# Aronszajn's intermediate Hamiltonians, which keep a few squares of a positive perturbation: one C–C π bond and one C–H σ bond of vinylcyclopropane

Vinylcyclopropane (C₅H₈, SMILES C=CC1CC1, with its heavy atoms numbered from the left). Bond lengths in Å: C1–C2 1.32; C1–H7 1.08. We keep 4 electrons in 4 localized RHF/6-31G orbitals, and freeze the other 34. Filled in the mean field: 1 = σ(C1–H7), 2 = π(C1–C2). Empty: 3 = π*(C1–C2), 4 = σ*(C1–H7). The exchange integrals (pq|pq) listed below are rounded up, to keep the repulsion positive.

H = Σ h_pq E_pq + ½ Σ (pq|rs) (E_pq E_rs − δ_qr E_ps), where E_pq = a†_p↑ a_q↑ + a†_p↓ a_q↓. It is defined by these rounded integrals, in millihartree, with h_pq = h_qp and (pq|rs) = (qp|rs) = (rs|pq). Any others are zero.
h11 = −2087, h22 = −1549, h33 = −1256, h44 = −1182, h14 = −140, h23 = −203
(11|11) = 689, (11|22) = 375, (11|33) = 387, (11|44) = 643, (22|22) = 449, (22|33) = 461, (22|44) = 374, (33|33) = 499, (33|44) = 388, (44|44) = 649
(12|12) = 20, (13|13) = 24, (14|14) = 159, (23|23) = 138, (24|24) = 13, (34|34) = 18
(11|14) = 2, (11|23) = 110, (22|14) = 76, (22|23) = 3, (33|14) = 85, (33|23) = −13, (44|14) = −9, (44|23) = 107
(12|13) = 21, (12|24) = 13, (12|34) = 16, (13|24) = 15, (13|34) = 18, (14|23) = 36, (24|34) = 14

Proved bounds are rounded outwards, and the gaps between them come from the printed numbers. Means, estimates and other approximate numbers below are rounded one at a time, so a list of them can miss its exact total in the last digit, and one that shows as zero may just be small.

Let E be the lowest energy of 4 electrons in a singlet. The plan is to write H = B + V, where B's spectrum is known and V is positive, and then to keep just enough of V. We use the whole space to decide what to keep. But the proof needs V's action on only a few states, so it also works when there are infinitely many, provided that B has only finitely many levels, and no continuum, below E. Write n1 = E_11, T12 = E_12 + E_21 and so on.

## A trial state

H is small enough to diagonalize numerically, so we use the ground state and its energy to choose a short trial state, allowing up to nine configurations and 30 determinants in all. For an upper bound, mix these configurations, where |2200⟩ means a†_1↑ a†_1↓ a†_2↑ a†_2↓ acting on the vacuum, and so on:
φ1 = |2200⟩
φ2 = |2020⟩
φ3 = |0202⟩
φ4 = |↑↓↑↓⟩ − |↑↓↓↑⟩ − |↓↑↑↓⟩ + |↓↑↓↑⟩
φ5 = |0022⟩
φ6 = |0220⟩
The determinant |2200⟩ has the energy −2·2087 − 2·1549 + 689 + 449 + 4·375 − 2·20 = −4674. By the Slater–Condon rules, the lower triangle of ⟨φi|H + 4674|φj⟩ is
φ1: 0
φ2: 138, 676
φ3: 159, 0, 1780
φ4: −102, −8, −8, 4396
φ5: 0, 159, 138, −102, 2462
φ6: 24, 20, 18, 34, 13, 1580
Take ψ = 100 φ1 − 20 φ2 − 9 φ3 + 2 φ4 + 2 φ5 − φ6. Then ⟨ψ|H + 4674|ψ⟩ = −456848 and ⟨ψ|ψ⟩ = 10502, so E ≤ −4674 − 456848/10502 ≤ −4717.5.

## Choosing the solvable part

Taking V to be the whole repulsion would leave a lowest energy of about −7522, which is far too low. So put only the repulsion of the density's fluctuation into V. That is ½ Σ (pq|rs) δE_pq δE_rs, with each δE measured from its mean in φ1, and an exact Cholesky factorization shows that it is a sum of squares. What it leaves of H is
−3776 − 405 n1 − 211 n2 + 100.5 n3 + 432.5 n4 + 4 T14 + 10.5 T23
Squaring a_p ± a_q and its adjoint bounds each ±T_pq by n_p + n_q, by 4 − n_p − n_q, and so by 2. Use the first if φ1 has fewer than two electrons in p and q, the second if it has more, and otherwise 2. Putting those squares into V too leaves
B = −3805 − 405 n1 − 211 n2 + 100.5 n3 + 432.5 n4

From here on, measure energies from −4674, so that the upper bound from ψ is −43.5. With the occupations written in a row, the lowest of B's 20 singlet levels are
−363 for 2200, −51.5 for 2110, 142.5 for 1210, 260 for 2020, 280.5 for 2101
Each square that we keep will have rank one, so adding it to B can lift only one level past a given energy. So a tight bound needs a square for each level of B below E. If no level lies between E and the energy of ψ, that is two squares.

## Keeping one square

Since V = H − B is positive, the Cauchy–Schwarz inequality gives V ≥ V|ψ⟩⟨ψ|V/⟨ψ|V|ψ⟩. More generally, for several states u,
V ≥ Σ V|u_j⟩ (S⁻¹)_jk ⟨u_k|V, with S_jk = ⟨u_j|V|u_k⟩,
because the difference is (1 − R)† V (1 − R), for R = Σ |u_j⟩ (S⁻¹)_jk ⟨u_k|V. Call B plus the right-hand side H′. It acts on each u just as H does, so it is best to start with a good trial state.
For the normalized ψ, V has a mean of about 280, and Vψ has a length of about 341, with 83% of its weight on 2200, 12% on 0202 and 2.7% on 2020, leaving out any smaller parts.

The lowest levels of H′ are now about −52.6, −42.7 and 142.5. In its lowest state, the part of V that has been left out has a mean of about 455.2.

## The second square

Let w be the lowest state of H′, normalized, and V′ the part of V that is left out. Adding a state χ to the u raises the energy of w by ⟨χ|V′|w⟩²/⟨χ|V′|χ⟩, but the lowest level can't rise past the present second one. For each new square, we evaluate that formula for every configuration of up to six determinants that the u don't already span. The leading candidates are those in the top three, either by that formula or by their weight in w. Here are the leading candidates out of 20 configurations, with computed values.

|2200⟩: weight 0.111 in w, raises its energy by 1.5, new lowest level −52.0
|2↑↓0⟩ − |2↓↑0⟩: weight 0.884 in w, raises its energy by 455.2, new lowest level −43.8
|2020⟩: weight 0.004 in w, raises its energy by 1.6, new lowest level −51.9
|↑20↓⟩ − |↓20↑⟩: weight 0.000 in w, raises its energy by 5.2, new lowest level −50.2
|0↑↓2⟩ − |0↓↑2⟩: weight 0.000 in w, raises its energy by 35.9, new lowest level −44.3

Take χ1 = |2↑↓0⟩ − |2↓↑0⟩. For the normalized χ1, V has a mean of about 515, and Vχ1 has a length of about 546, with 89% of its weight on 2110 and 8.5% on 0112, leaving out any smaller parts.

The lowest levels of H′ are now about −43.8, 142.5 and 279.2. In its lowest state, the part of V that has been left out has a mean of about 0.2.
The lowest level is now within about 12% of the upper bound, which is our rule for stopping.

## Proving the bound

Completing squares in two different orders shows that the number of levels of H′ below L is the number of levels of B below L, less the number of negative eigenvalues of the Weinstein–Aronszajn matrix
W_jk = S_jk + ⟨u_j|V (B − L)⁻¹ V|u_k⟩.
Take L = −43.9, which has two levels of B below it. With the states as written, and not normalized, the lower triangle of W is about
ψ: −14962
χ1: −31199, −68576
Gaussian elimination in exact arithmetic, on the unrounded matrix, gives pivots of about −14962 and −3519, of which two are negative. So H′ has no level below L, and E ≥ −4674 − 43.9 = −4717.9.

## Result

So −4717.9 ≤ E ≤ −4717.5 is proved for this Hamiltonian. The window is 0.4 millihartree wide, against the 43.5 by which the upper bound lies below the mean-field determinant. Diagonalizing in floating point gives E ≈ −4717.7, which isn't part of the proof.

# The same method for one C=O bond of propiolic acid with the three bonds at C3 each 8° out of plane

Propiolic acid (C₃H₂O₂, SMILES C#CC(=O)O, with its heavy atoms numbered from the left), with the three bonds at C3 each 8° out of plane. Bond lengths in Å: C3–O4 1.20. We keep 4 electrons in 4 localized RHF/6-31G orbitals, and freeze the other 32. Filled in the mean field: 1 = σ(C3–O4), 2 = π(C3–O4). Empty: 3 = π*(C3–O4), 4 = σ*(C3–O4). The exchange integrals (pq|pq) listed below are rounded up, to keep the repulsion positive.

H = Σ h_pq E_pq + ½ Σ (pq|rs) (E_pq E_rs − δ_qr E_ps), where E_pq = a†_p↑ a_q↑ + a†_p↓ a_q↓. It is defined by these rounded integrals, in units of 5 millihartree, with h_pq = h_qp and (pq|rs) = (qp|rs) = (rs|pq). Any others are zero.
h11 = −678, h22 = −467, h33 = −350, h44 = −334, h12 = −2, h13 = −4, h14 = 50, h23 = 44, h24 = 2, h34 = 9
(11|11) = 180, (11|22) = 126, (11|33) = 113, (11|44) = 154, (22|22) = 118, (22|33) = 101, (22|44) = 116, (33|33) = 109, (33|44) = 111, (44|44) = 143
(12|12) = 15, (13|13) = 6, (14|14) = 36, (23|23) = 30, (24|24) = 7, (34|34) = 9
(11|12) = 1, (11|13) = 2, (11|14) = −18, (11|23) = −12, (11|24) = −2, (11|34) = −2, (22|12) = 1, (22|14) = −17, (22|23) = −20, (22|24) = −1, (22|34) = −2, (33|12) = −1, (33|14) = 2, (33|23) = 4, (33|24) = −1, (33|34) = −1, (44|12) = 1, (44|13) = 2, (44|14) = −12, (44|23) = −8, (44|24) = −1, (44|34) = −1
(12|13) = −1, (12|14) = −2, (12|23) = −2, (12|24) = −2, (12|34) = 9, (13|14) = −1, (13|23) = −1, (13|24) = 5, (13|34) = 2, (14|23) = 25, (14|34) = 2, (23|24) = −1, (23|34) = 1

Let E be the lowest energy of 4 electrons in a singlet.

## A trial state

H is small enough to diagonalize numerically, so we use the ground state and its energy to choose a short trial state, allowing up to nine configurations and 30 determinants in all. For an upper bound, mix these configurations, where |2↑↓0⟩ means a†_1↑ a†_1↓ a†_2↑ a†_3↓ acting on the vacuum, and so on:
φ1 = |2200⟩
φ2 = |2020⟩
φ3 = |↑↑↓↓⟩ − 2|↑↓↑↓⟩ + |↑↓↓↑⟩ + |↓↑↑↓⟩ − 2|↓↑↓↑⟩ + |↓↓↑↑⟩
φ4 = |0202⟩
φ5 = |2↑↓0⟩ − |2↓↑0⟩
φ6 = |0022⟩
φ7 = |2002⟩
φ8 = |↑02↓⟩ − |↓02↑⟩
φ9 = |0220⟩
The determinant |2200⟩ has the energy −2·678 − 2·467 + 180 + 118 + 4·126 − 2·15 = −1518. By the Slater–Condon rules, the lower triangle of ⟨φi|H + 1518|φj⟩ is
φ1: 0
φ2: 30, 191
φ3: 150, 96, 5304
φ4: 36, 0, 96, 627
φ5: 2, 50, 114, 0, 226
φ6: 0, 36, 150, 30, 0, 828
φ7: 7, 9, −54, 15, 0, 6, 361
φ8: 0, 68, 168, 0, 90, 80, −4, 1076
φ9: 6, 15, −54, 9, 2, 7, 0, −4, 455
Take ψ = 200 φ1 − 30 φ2 − 5 φ3 − 11 φ4 + 6 φ5 + 2 φ6 − 3 φ7 + 2 φ8 − 2 φ9. Then ⟨ψ|H + 1518|ψ⟩ = −426442 and ⟨ψ|ψ⟩ = 41418, so E ≤ −1518 − 426442/41418 ≤ −1528.29.

## Choosing the solvable part

Taking V to be the whole repulsion would leave a lowest energy of about −2334, which is far too low. So put only the repulsion of the density's fluctuation into V. That is ½ Σ (pq|rs) δE_pq δE_rs, with each δE measured from its mean in φ1, and an exact Cholesky factorization shows that it is a sum of squares. What it leaves of H is
−1100 − 184.5 n1 − 64 n2 + n3 + 108.5 n4 + 1.5 T12 − T13 − 5 T14 − 11.5 T23 − 2.5 T24 + 3 T34
Squaring a_p ± a_q and its adjoint bounds each ±T_pq by n_p + n_q, by 4 − n_p − n_q, and so by 2. Use the first if φ1 has fewer than two electrons in p and q, the second if it has more, and otherwise 2. Putting those squares into V too leaves
B = −1146 − 183 n1 − 62.5 n2 − 2 n3 + 105.5 n4

From here on, measure energies from −1518, so that the upper bound from ψ is −10.29. With the occupations written in a row, the lowest of B's 20 singlet levels are
−119 for 2200, −58.5 for 2110, 2 for 2020, 49 for 2101, 62 for 1210
Each square that we keep will have rank one, so adding it to B can lift only one level past a given energy. So a tight bound needs a square for each level of B below E. If no level lies between E and the energy of ψ, that is two squares.

## Keeping one square

For the normalized ψ, V has a mean of about 101.5, and Vψ has a length of about 112.1, with 91% of its weight on 2200, 4.5% on 0202 and 3.8% on 1111, leaving out any smaller parts.

The lowest levels of H′ are now about −58.55, −10.64 and 2.20. In its lowest state, the part of V that has been left out has a mean of about 171.34.

## The second square

Here are the leading candidates out of 20 configurations, with computed values.

|2200⟩: weight 0.002 in w, raises its energy by 0.11, new lowest level −58.51
|2↑↓0⟩ − |2↓↑0⟩: weight 0.998 in w, raises its energy by 171.33, new lowest level −10.64
|↑20↓⟩ − |↓20↑⟩: weight 0.000 in w, raises its energy by 9.76, new lowest level −53.16
|↑↓↑↓⟩ − |↑↓↓↑⟩ − |↓↑↑↓⟩ + |↓↑↓↑⟩: weight 0.000 in w, raises its energy by 1.51, new lowest level −57.62
|↑02↓⟩ − |↓02↑⟩: weight 0.000 in w, raises its energy by 8.14, new lowest level −54.39

Take χ1 = |2↑↓0⟩ − |2↓↑0⟩. For the normalized χ1, V has a mean of about 171.5, and Vχ1 has a length of about 190.5, with 81% of its weight on 2110, 5.6% on 1021, 4.6% on 1201 and 3.6% on 0112, leaving out any smaller parts.

The lowest levels of H′ are now about −10.64, −1.70 and 49.02. In its lowest state, the part of V that has been left out has a mean of about 0.62.
The lowest level is now within about 12% of the upper bound, which is our rule for stopping.

## Proving the bound

Take L = −10.64, which has two levels of B below it. With the states as written, and not normalized, the lower triangle of W is about
ψ: −71.2
χ1: −169, −646
Gaussian elimination in exact arithmetic, on the unrounded matrix, gives pivots of about −71 and −244, of which two are negative. So H′ has no level below L, and E ≥ −1518 − 10.64 = −1528.64.

## Result

So −1528.64 ≤ E ≤ −1528.29 is proved for this Hamiltonian. The window is 0.35 wide (about 1.7 millihartree), against the 10.29 by which the upper bound lies below the mean-field determinant. Diagonalizing in floating point gives E ≈ −1528.46, which isn't part of the proof.

# The same method for one C=O bond of propiolic acid with the three bonds at C3 each 32° out of plane

Propiolic acid (C₃H₂O₂, SMILES C#CC(=O)O, with its heavy atoms numbered from the left), with the three bonds at C3 each 32° out of plane. Bond lengths in Å: C3–O4 1.20. We keep 4 electrons in 4 localized RHF/6-31G orbitals, and freeze the other 32. Filled in the mean field: 1 = σ(C3–O4), 2 = π(C3–O4). Empty: 3 = π*(C3–O4), 4 = σ*(C3–O4). The exchange integrals (pq|pq) listed below are rounded up, to keep the repulsion positive.

H = Σ h_pq E_pq + ½ Σ (pq|rs) (E_pq E_rs − δ_qr E_ps), where E_pq = a†_p↑ a_q↑ + a†_p↓ a_q↓. It is defined by these rounded integrals, in units of 5 millihartree, with h_pq = h_qp and (pq|rs) = (qp|rs) = (rs|pq). Any others are zero.
h11 = −678, h22 = −458, h33 = −384, h44 = −321, h12 = −4, h13 = −9, h14 = 37, h23 = 40, h24 = 8, h34 = 19
(11|11) = 184, (11|22) = 121, (11|33) = 117, (11|44) = 151, (22|22) = 108, (22|33) = 107, (22|44) = 110, (33|33) = 112, (33|44) = 112, (44|44) = 139
(12|12) = 14, (13|13) = 6, (14|14) = 35, (23|23) = 37, (24|24) = 6, (34|34) = 9
(11|12) = 3, (11|13) = 4, (11|14) = −19, (11|23) = −16, (11|24) = −4, (11|34) = −6, (22|12) = 1, (22|13) = −1, (22|14) = −10, (22|23) = −10, (22|24) = −3, (22|34) = −4, (33|12) = −2, (33|14) = −4, (33|23) = −1, (33|24) = −1, (33|34) = −3, (44|12) = 1, (44|13) = 3, (44|14) = −7, (44|23) = −5, (44|24) = −1, (44|34) = −3
(12|13) = −3, (12|14) = −4, (12|23) = −6, (12|24) = −1, (12|34) = 8, (13|14) = −2, (13|23) = −3, (13|24) = 5, (13|34) = −1, (14|23) = 26, (14|24) = 1, (14|34) = 5, (23|34) = 4, (24|34) = 1

Let E be the lowest energy of 4 electrons in a singlet.

## A trial state

H is small enough to diagonalize numerically, so we use the ground state and its energy to choose a short trial state, allowing up to nine configurations and 30 determinants in all. For an upper bound, mix these configurations, where |↑↓20⟩ means a†_1↑ a†_2↓ a†_3↑ a†_3↓ acting on the vacuum, and so on:
φ1 = |2200⟩
φ2 = |2020⟩
φ3 = |↑↑↓↓⟩ − 2|↑↓↑↓⟩ + |↑↓↓↑⟩ + |↓↑↑↓⟩ − 2|↓↑↓↑⟩ + |↓↓↑↑⟩
φ4 = |0202⟩
φ5 = |0022⟩
φ6 = |↑↓20⟩ − |↓↑20⟩
φ7 = |↑2↓0⟩ − |↓2↑0⟩
φ8 = |2002⟩
φ9 = |↑02↓⟩ − |↓02↑⟩
The determinant |2200⟩ has the energy −2·678 − 2·458 + 184 + 108 + 4·121 − 2·14 = −1524. By the Slater–Condon rules, the lower triangle of ⟨φi|H + 1524|φj⟩ is
φ1: 0
φ2: 37, 152
φ3: 156, 108, 5238
φ4: 35, 0, 108, 641
φ5: 0, 35, 156, 37, 795
φ6: 6, −4, −36, 0, 2, 544
φ7: −2, 12, 48, 10, 0, −38, 364
φ8: 6, 9, −48, 14, 6, 0, 0, 383
φ9: 0, 22, 102, 0, 46, −12, 0, 2, 996
Take ψ = 200 φ1 − 42 φ2 − 5 φ3 − 10 φ4 + 3 φ5 − 2 φ6 + 3 φ7 − 2 φ8 + φ9. Then ⟨ψ|H + 1524|ψ⟩ = −574383 and ⟨ψ|ψ⟩ = 42205, so E ≤ −1524 − 574383/42205 ≤ −1537.60.

## Choosing the solvable part

Taking V to be the whole repulsion would leave a lowest energy of about −2315, which is far too low. So put only the repulsion of the density's fluctuation into V. That is ½ Σ (pq|rs) δE_pq δE_rs, with each δE measured from its mean in φ1, and an exact Cholesky factorization shows that it is a sum of squares. What it leaves of H is
−1068 − 187.5 n1 − 82.5 n2 − 18 n3 + 106.5 n4 + 3 T12 − 4.5 T13 − 7 T14 − 5.5 T23 − 4 T24 + 3 T34
Squaring a_p ± a_q and its adjoint bounds each ±T_pq by n_p + n_q, by 4 − n_p − n_q, and so by 2. Use the first if φ1 has fewer than two electrons in p and q, the second if it has more, and otherwise 2. Putting those squares into V too leaves
B = −1122 − 184.5 n1 − 79.5 n2 − 21 n3 + 103.5 n4

From here on, measure energies from −1524, so that the upper bound from ψ is −13.60. With the occupations written in a row, the lowest of B's 20 singlet levels are
−126 for 2200, −67.5 for 2110, −9 for 2020, 37.5 for 1210, 57 for 2101
Each square that we keep will have rank one, so adding it to B can lift only one level past a given energy. So a tight bound needs a square for each level of B below E. If no level lies between E and the energy of ψ, that is two squares.

## Keeping one square

For the normalized ψ, V has a mean of about 103.4, and Vψ has a length of about 114.2, with 92% of its weight on 2200, 4.0% on 0202 and 2.9% on 1111, leaving out any smaller parts.

The lowest levels of H′ are now about −67.53, −13.87 and −8.67. In its lowest state, the part of V that has been left out has a mean of about 177.52.

## The second square

Here are the leading candidates out of 20 configurations, with computed values.

|2200⟩: weight 0.001 in w, raises its energy by 1.22, new lowest level −67.19
|2↑↓0⟩ − |2↓↑0⟩: weight 0.999 in w, raises its energy by 177.51, new lowest level −13.94
|↑20↓⟩ − |↓20↑⟩: weight 0.000 in w, raises its energy by 10.59, new lowest level −61.87
|↑↓↑↓⟩ − |↑↓↓↑⟩ − |↓↑↑↓⟩ + |↓↑↓↑⟩: weight 0.000 in w, raises its energy by 0.11, new lowest level −67.47
|↑02↓⟩ − |↓02↑⟩: weight 0.000 in w, raises its energy by 10.11, new lowest level −61.70

Take χ1 = |2↑↓0⟩ − |2↓↑0⟩. For the normalized χ1, V has a mean of about 177.5, and Vχ1 has a length of about 193.2, with 84% of its weight on 2110, 5.9% on 1021, 5.2% on 1201 and 3.3% on 0112, leaving out any smaller parts.

The lowest levels of H′ are now about −13.94, −9.19 and 37.36. In its lowest state, the part of V that has been left out has a mean of about 1.38.
The lowest level is now within about 12% of the upper bound, which is our rule for stopping.

## Proving the bound

Take L = −13.95, which has two levels of B below it. With the states as written, and not normalized, the lower triangle of W is about
ψ: −3417
χ1: 1482, −696
Gaussian elimination in exact arithmetic, on the unrounded matrix, gives pivots of about −3417 and −53, of which two are negative. So H′ has no level below L, and E ≥ −1524 − 13.95 = −1537.95.

## Result

So −1537.95 ≤ E ≤ −1537.60 is proved for this Hamiltonian. The window is 0.35 wide (about 1.7 millihartree), against the 13.6 by which the upper bound lies below the mean-field determinant. Diagonalizing in floating point gives E ≈ −1537.78, which isn't part of the proof.

# The same method for 4 electrons in 4 orbitals of propiolic acid with the three bonds at C3 each 40° out of plane

Propiolic acid (C₃H₂O₂, SMILES C#CC(=O)O, with its heavy atoms numbered from the left), with the three bonds at C3 each 40° out of plane. Bond lengths in Å: C3–O4 1.20. We keep 4 electrons in 4 localized RHF/6-31G orbitals, and freeze the other 32. Filled in the mean field: 1 = σ(C3–O4), 2 = sp(C3) − p(O4). Empty: 3 = π*(C3–O4), 4 = σ*(C3–O4). The exchange integrals (pq|pq) listed below are rounded up, to keep the repulsion positive.

H = Σ h_pq E_pq + ½ Σ (pq|rs) (E_pq E_rs − δ_qr E_ps), where E_pq = a†_p↑ a_q↑ + a†_p↓ a_q↓. It is defined by these rounded integrals, in units of 5 millihartree, with h_pq = h_qp and (pq|rs) = (qp|rs) = (rs|pq). Any others are zero.
h11 = −651, h22 = −417, h33 = −379, h44 = −309, h12 = −14, h13 = −2, h14 = 16, h23 = −17, h24 = −17, h34 = 11
(11|11) = 185, (11|22) = 105, (11|33) = 118, (11|44) = 150, (22|22) = 103, (22|33) = 98, (22|44) = 103, (33|33) = 109, (33|44) = 110, (44|44) = 137
(12|12) = 9, (13|13) = 6, (14|14) = 35, (23|23) = 30, (24|24) = 8, (34|34) = 8
(11|12) = −1, (11|13) = 1, (11|14) = −20, (11|23) = 15, (11|24) = 10, (11|34) = −4, (22|12) = 1, (22|13) = −2, (22|14) = 3, (22|23) = −10, (22|24) = 1, (22|34) = −1, (33|14) = −9, (33|23) = 6, (33|24) = 3, (33|34) = −2, (44|13) = 1, (44|14) = −5, (44|23) = 3, (44|24) = 5, (44|34) = −2
(12|13) = 3, (12|14) = 4, (12|23) = −4, (12|24) = 1, (12|34) = −6, (13|14) = −2, (13|23) = 2, (13|24) = −4, (13|34) = −2, (14|23) = −21, (14|24) = −2, (14|34) = 2, (23|24) = 3, (23|34) = −1, (24|34) = −1

Let E be the lowest energy of 4 electrons in a singlet.

## A trial state

H is small enough to diagonalize numerically, so we use the ground state and its energy to choose a short trial state, allowing up to nine configurations and 30 determinants in all. For an upper bound, mix these configurations, where |2↑↓0⟩ means a†_1↑ a†_1↓ a†_2↑ a†_3↓ acting on the vacuum, and so on:
φ1 = |2200⟩
φ2 = |2020⟩
φ3 = |↑↑↓↓⟩ − 2|↑↓↑↓⟩ + |↑↓↓↑⟩ + |↓↑↑↓⟩ − 2|↓↑↓↑⟩ + |↓↓↑↑⟩
φ4 = |0202⟩
φ5 = |2↑↓0⟩ − |2↓↑0⟩
φ6 = |0022⟩
φ7 = |2002⟩
φ8 = |20↑↓⟩ − |20↓↑⟩
φ9 = |0220⟩
The determinant |2200⟩ has the energy −2·651 − 2·417 + 185 + 103 + 4·105 − 2·9 = −1446. By the Slater–Condon rules, the lower triangle of ⟨φi|H + 1446|φj⟩ is
φ1: 0
φ2: 30, 140
φ3: −126, −90, 4812
φ4: 35, 0, −90, 630
φ5: 0, 32, −66, 0, 184
φ6: 0, 35, −126, 30, 0, 740
φ7: 8, 8, 36, 9, −2, 6, 378
φ8: 6, 6, 78, 0, 2, 4, 6, 508
φ9: 6, 9, 36, 8, −6, 8, 0, 0, 398
Take ψ = 500 φ1 − 98 φ2 + 11 φ3 − 26 φ4 + 19 φ5 + 8 φ6 − 9 φ7 − 6 φ8 − 6 φ9. Then ⟨ψ|H + 1446|ψ⟩ = −2824550 and ⟨ψ|ψ⟩ = 262707, so E ≤ −1446 − 2824550/262707 ≤ −1456.75.

## Choosing the solvable part

Taking V to be the whole repulsion would leave a lowest energy of about −2153, which is far too low. So put only the repulsion of the density's fluctuation into V. That is ½ Σ (pq|rs) δE_pq δE_rs, with each δE measured from its mean in φ1, and an exact Cholesky factorization shows that it is a sum of squares. What it leaves of H is
−996 − 188.5 n1 − 76 n2 − 23.5 n3 + 103 n4 − 14 T12 − 3.5 T13 − 5 T14 − 6 T23 + 0.5 T24 + 2.5 T34
Squaring a_p ± a_q and its adjoint bounds each ±T_pq by n_p + n_q, by 4 − n_p − n_q, and so by 2. Use the first if φ1 has fewer than two electrons in p and q, the second if it has more, and otherwise 2. Putting those squares into V too leaves
B = −1082 − 174.5 n1 − 62 n2 − 26 n3 + 100.5 n4

From here on, measure energies from −1446, so that the upper bound from ψ is −10.75. With the occupations written in a row, the lowest of B's 20 singlet levels are
−109 for 2200, −73 for 2110, −37 for 2020, 39.5 for 1210, 53.5 for 2101, 75.5 for 1120
Each square that we keep will have rank one, so adding it to B can lift only one level past a given energy. So a tight bound needs a square for each level of B below E. If no level lies between E and the energy of ψ, that is three squares.

## Keeping one square

For the normalized ψ, V has a mean of about 92.0, and Vψ has a length of about 100.8, with 90% of its weight on 2200, 5.1% on 0202 and 2.7% on 1111, leaving out any smaller parts.

The lowest levels of H′ are now about −73.07, −37.75 and −11.13. In its lowest state, the part of V that has been left out has a mean of about 164.68.

## The second square

Here are the leading candidates out of 20 configurations, with computed values.

|2200⟩: weight 0.003 in w, raises its energy by 1.83, new lowest level −72.73
|2↑↓0⟩ − |2↓↑0⟩: weight 0.997 in w, raises its energy by 164.64, new lowest level −38.70
|2020⟩: weight 0.000 in w, raises its energy by 2.33, new lowest level −72.70
|↑20↓⟩ − |↓20↑⟩: weight 0.000 in w, raises its energy by 7.53, new lowest level −68.86
|↑02↓⟩ − |↓02↑⟩: weight 0.000 in w, raises its energy by 6.30, new lowest level −69.73

Take χ1 = |2↑↓0⟩ − |2↓↑0⟩. For the normalized χ1, V has a mean of about 165.0, and Vχ1 has a length of about 179.8, with 84% of its weight on 2110, 4.5% on 1021, 4.0% on 1201 and 3.8% on 0112, leaving out any smaller parts.

The lowest levels of H′ are now about −38.70, −11.13 and 34.95. In its lowest state, the part of V that has been left out has a mean of about 175.68.

## The third square

|2200⟩: weight 0.041 in w, raises its energy by 142.99, new lowest level −11.13
|2020⟩: weight 0.929 in w, raises its energy by 175.62, new lowest level −11.13
|↑2↓0⟩ − |↓2↑0⟩: weight 0.000 in w, raises its energy by 0.17, new lowest level −38.63
2|↑↑↓↓⟩ − |↑↓↑↓⟩ − |↑↓↓↑⟩ − |↓↑↑↓⟩ − |↓↑↓↑⟩ + 2|↓↓↑↑⟩: weight 0.000 in w, raises its energy by 6.95, new lowest level −35.00

Take χ2 = |2020⟩. For the normalized χ2, V has a mean of about 177.0, and Vχ2 has a length of about 192.3, with 85% of its weight on 2020, 3.8% on 1111, 3.3% on 0022 and 2.4% on 2200, leaving out any smaller parts.

The lowest levels of H′ are now about −11.13, 34.55 and 52.39. In its lowest state, the part of V that has been left out has a mean of about 0.49.
The lowest level is now within about 12% of the upper bound, which is our rule for stopping.

## Proving the bound

Take L = −11.14, which has three levels of B below it. With the states as written, and not normalized, the lower triangle of W is about
ψ: −2138
χ1: −446, −541
χ2: 44.9, −259, −1032
Gaussian elimination in exact arithmetic, on the unrounded matrix, gives pivots of about −2138, −449 and −870, of which three are negative. So H′ has no level below L, and E ≥ −1446 − 11.14 = −1457.14.

## Result

So −1457.14 ≤ E ≤ −1456.75 is proved for this Hamiltonian. The window is 0.39 wide (about 2.0 millihartree), against the 10.75 by which the upper bound lies below the mean-field determinant. Diagonalizing in floating point gives E ≈ −1456.94, which isn't part of the proof.

# The same method for one S–H σ bond and three lone pairs of disulfane

Disulfane (H₂S₂, SMILES SS, with its heavy atoms numbered from the left). Bond lengths in Å: S1–H3 1.34. We keep 8 electrons in 5 delocalized RHF/def2-SVP orbitals, named by their main parts, and freeze the other 26. Filled in the mean field: 1 = σ(S1–H3) + sp(S1), 2 = σ(S1–H3) − sp(S1) − p(S2), 3 = p(S1), 4 = p(S1) + p(S2). Empty: 5 = σ*(S1–H3). The exchange integrals (pq|pq) listed below are rounded up, to keep the repulsion positive.

H = Σ h_pq E_pq + ½ Σ (pq|rs) (E_pq E_rs − δ_qr E_ps), where E_pq = a†_p↑ a_q↑ + a†_p↓ a_q↓. It is defined by these rounded integrals, in millihartree, with h_pq = h_qp and (pq|rs) = (qp|rs) = (rs|pq). Any others are zero.
h11 = −3486, h22 = −2991, h33 = −2872, h44 = −2325, h55 = −2498, h12 = 3, h13 = 5, h14 = −11, h15 = −248, h23 = 66, h24 = −201, h25 = −127, h34 = −198, h35 = −6, h45 = 18
(11|11) = 546, (11|22) = 435, (11|33) = 424, (11|44) = 265, (11|55) = 486, (22|22) = 424, (22|33) = 381, (22|44) = 284, (22|55) = 415, (33|33) = 431, (33|44) = 284, (33|55) = 368, (44|44) = 390, (44|55) = 261, (55|55) = 524
(12|12) = 102, (13|13) = 70, (14|14) = 25, (15|15) = 78, (23|23) = 33, (24|24) = 50, (25|25) = 83, (34|34) = 39, (35|35) = 20, (45|45) = 19
(11|12) = 33, (11|13) = −7, (11|14) = 20, (11|15) = 57, (11|23) = −26, (11|24) = 77, (11|25) = −7, (11|34) = 60, (11|35) = 7, (11|45) = −19, (22|12) = −12, (22|15) = 6, (22|23) = −18, (22|24) = 55, (22|25) = 23, (22|34) = 37, (22|35) = 2, (22|45) = −6, (33|12) = −25, (33|13) = 8, (33|14) = −6, (33|15) = 54, (33|23) = −18, (33|24) = 36, (33|25) = 36, (33|34) = 53, (33|35) = −1, (33|45) = 3, (44|12) = 2, (44|13) = −5, (44|14) = −6, (44|15) = 10, (44|23) = 22, (44|24) = −45, (44|25) = 8, (44|34) = −37, (44|35) = −6, (44|45) = 17, (55|12) = 71, (55|13) = −13, (55|14) = 35, (55|15) = −10, (55|23) = −24, (55|24) = 70, (55|25) = −54, (55|34) = 40, (55|35) = 14, (55|45) = −41
(12|13) = −14, (12|14) = 39, (12|15) = −16, (12|24) = −1, (12|25) = −64, (12|34) = −11, (12|35) = 9, (12|45) = −25, (13|14) = 17, (13|15) = 3, (13|23) = −24, (13|24) = −10, (13|25) = 9, (13|34) = −7, (13|35) = 22, (13|45) = 12, (14|15) = −8, (14|23) = −10, (14|24) = 1, (14|25) = −26, (14|34) = −4, (14|35) = 12, (14|45) = −9, (15|23) = 1, (15|24) = −3, (15|25) = 39, (15|34) = 17, (15|35) = −6, (15|45) = 18, (23|24) = −6, (23|25) = 1, (23|34) = −3, (23|45) = 5, (24|25) = −3, (24|34) = 35, (24|35) = 5, (24|45) = −12, (25|34) = 11, (25|35) = −11, (25|45) = 31, (34|35) = 1, (34|45) = −5

Let E be the lowest energy of 8 electrons in a singlet.

## A trial state

H is small enough to diagonalize numerically, so we use the ground state and its energy to choose a short trial state, allowing up to nine configurations and 30 determinants in all. For an upper bound, mix these configurations, where |↑↓222⟩ means a†_1↑ a†_2↓ a†_3↑ a†_3↓ a†_4↑ a†_4↓ a†_5↑ a†_5↓ acting on the vacuum, and so on:
φ1 = |22220⟩
φ2 = |20222⟩
φ3 = |02222⟩
φ4 = |↑↓222⟩ − |↓↑222⟩
φ5 = |2↑2↓2⟩ − |2↓2↑2⟩
φ6 = |↑22↓2⟩ − |↓22↑2⟩
φ7 = |22202⟩
φ8 = |22022⟩
φ9 = |2↑↓22⟩ − |2↓↑22⟩
The determinant |22220⟩ has the energy −2·3486 − 2·2991 − 2·2872 − 2·2325 + 546 + 424 + 431 + 390 + 4·435 + 4·424 + 4·265 + 4·381 + 4·284 + 4·284 − 2·102 − 2·70 − 2·25 − 2·33 − 2·50 − 2·39 = −13903. By the Slater–Condon rules, the lower triangle of ⟨φi|H + 13903|φj⟩ is
φ1: 0
φ2: 83, 1282
φ3: 78, 102, 1784
φ4: −78, 232, 142, 3170
φ5: −62, 106, −78, −104, 2534
φ6: −36, 2, 62, 16, −202, 2826
φ7: 19, 50, 25, −2, 306, 114, 1398
φ8: 20, 33, 70, 48, 6, 14, 39, 1057
φ9: 22, −36, 28, 40, −100, −42, −70, −36, 2312
Take ψ = 200 φ1 − 14 φ2 − 8 φ3 + 6 φ4 + 6 φ5 + 3 φ6 − 4 φ7 − 3 φ8 − 2 φ9. Then ⟨ψ|H + 13903|ψ⟩ = −591637 and ⟨ψ|ψ⟩ = 40455, so E ≤ −13903 − 591637/40455 ≤ −13917.6.

## Choosing the solvable part

Taking V to be the whole repulsion would leave a lowest energy of about −23960, which is far too low. So put only the repulsion of the density's fluctuation into V. That is ½ Σ (pq|rs) δE_pq δE_rs, with each δE measured from its mean in φ1, and an exact Cholesky factorization shows that it is a sum of squares. What it leaves of H is
−11874 − 556.5 n1 − 289 n2 − 128.5 n3 − 140.5 n4 + 200 n5 − 19.5 T12 + 1.5 T13 − 7 T14 + 8 T15 − T23 + 6.5 T24 + 22.5 T25 + 14.5 T34 − 8 T35 + 25 T45
Squaring a_p ± a_q and its adjoint bounds each ±T_pq by n_p + n_q, by 4 − n_p − n_q, and so by 2. Use the first if φ1 has fewer than two electrons in p and q, the second if it has more, and otherwise 2. Putting those squares into V too leaves
B = −12201 − 528.5 n1 − 262 n2 − 111.5 n3 − 112.5 n4 + 200 n5

From here on, measure energies from −13903, so that the upper bound from ψ is −14.6. With the occupations written in a row, the lowest of B's 15 singlet levels are
−327 for 22220, −15.5 for 22121, −14.5 for 22211, 135 for 21221, 296 for 22022
Each square that we keep will have rank one, so adding it to B can lift only one level past a given energy. So a tight bound needs a square for each level of B below E. If no level lies between E and the energy of ψ, that is two squares.

## Keeping one square

For the normalized ψ, V has a mean of about 301, and Vψ has a length of about 321, with 94% of its weight on 22220, 2.0% on 02222, 1.8% on 11222 and 1.5% on 20222, leaving out any smaller parts.

The lowest levels of H′ are now about −18.0, −15.5 and −11.4. In its lowest state, the part of V that has been left out has a mean of about 247.0.

## The second square

Here are the leading candidates out of 15 configurations, with computed values.

|22220⟩: weight 0.529 in w, raises its energy by 0.4, new lowest level −17.8
|222↑↓⟩ − |222↓↑⟩: weight 0.461 in w, raises its energy by 244.6, new lowest level −15.8
|22202⟩: weight 0.000 in w, raises its energy by 3.4, new lowest level −17.3
|22↑2↓⟩ − |22↓2↑⟩: weight 0.004 in w, raises its energy by 0.0, new lowest level −18.0
|2↑2↓2⟩ − |2↓2↑2⟩: weight 0.001 in w, raises its energy by 1.6, new lowest level −17.5

Take χ1 = |222↑↓⟩ − |222↓↑⟩. For the normalized χ1, V has a mean of about 537, and Vχ1 has a length of about 549, with 95% of its weight on 22211 and 2.2% on 22202, leaving out any smaller parts.

The lowest levels of H′ are now about −15.8, −14.7 and 135.0. In its lowest state, the part of V that has been left out has a mean of about 338.9.
The lowest level is now within about 12% of the upper bound, which is our rule for stopping.

## Proving the bound

Take L = −15.8, which has one level of B below it. With the states as written, and not normalized, the lower triangle of W is about
ψ: 302702
χ1: 374516, 455162
Gaussian elimination in exact arithmetic, on the unrounded matrix, gives pivots of about 302702 and −8205, of which one is negative. So H′ has no level below L, and E ≥ −13903 − 15.8 = −13918.8.

## Result

So −13918.8 ≤ E ≤ −13917.6 is proved for this Hamiltonian. The window is 1.2 millihartree wide, against the 14.6 by which the upper bound lies below the mean-field determinant. Diagonalizing in floating point gives E ≈ −13917.8, which isn't part of the proof.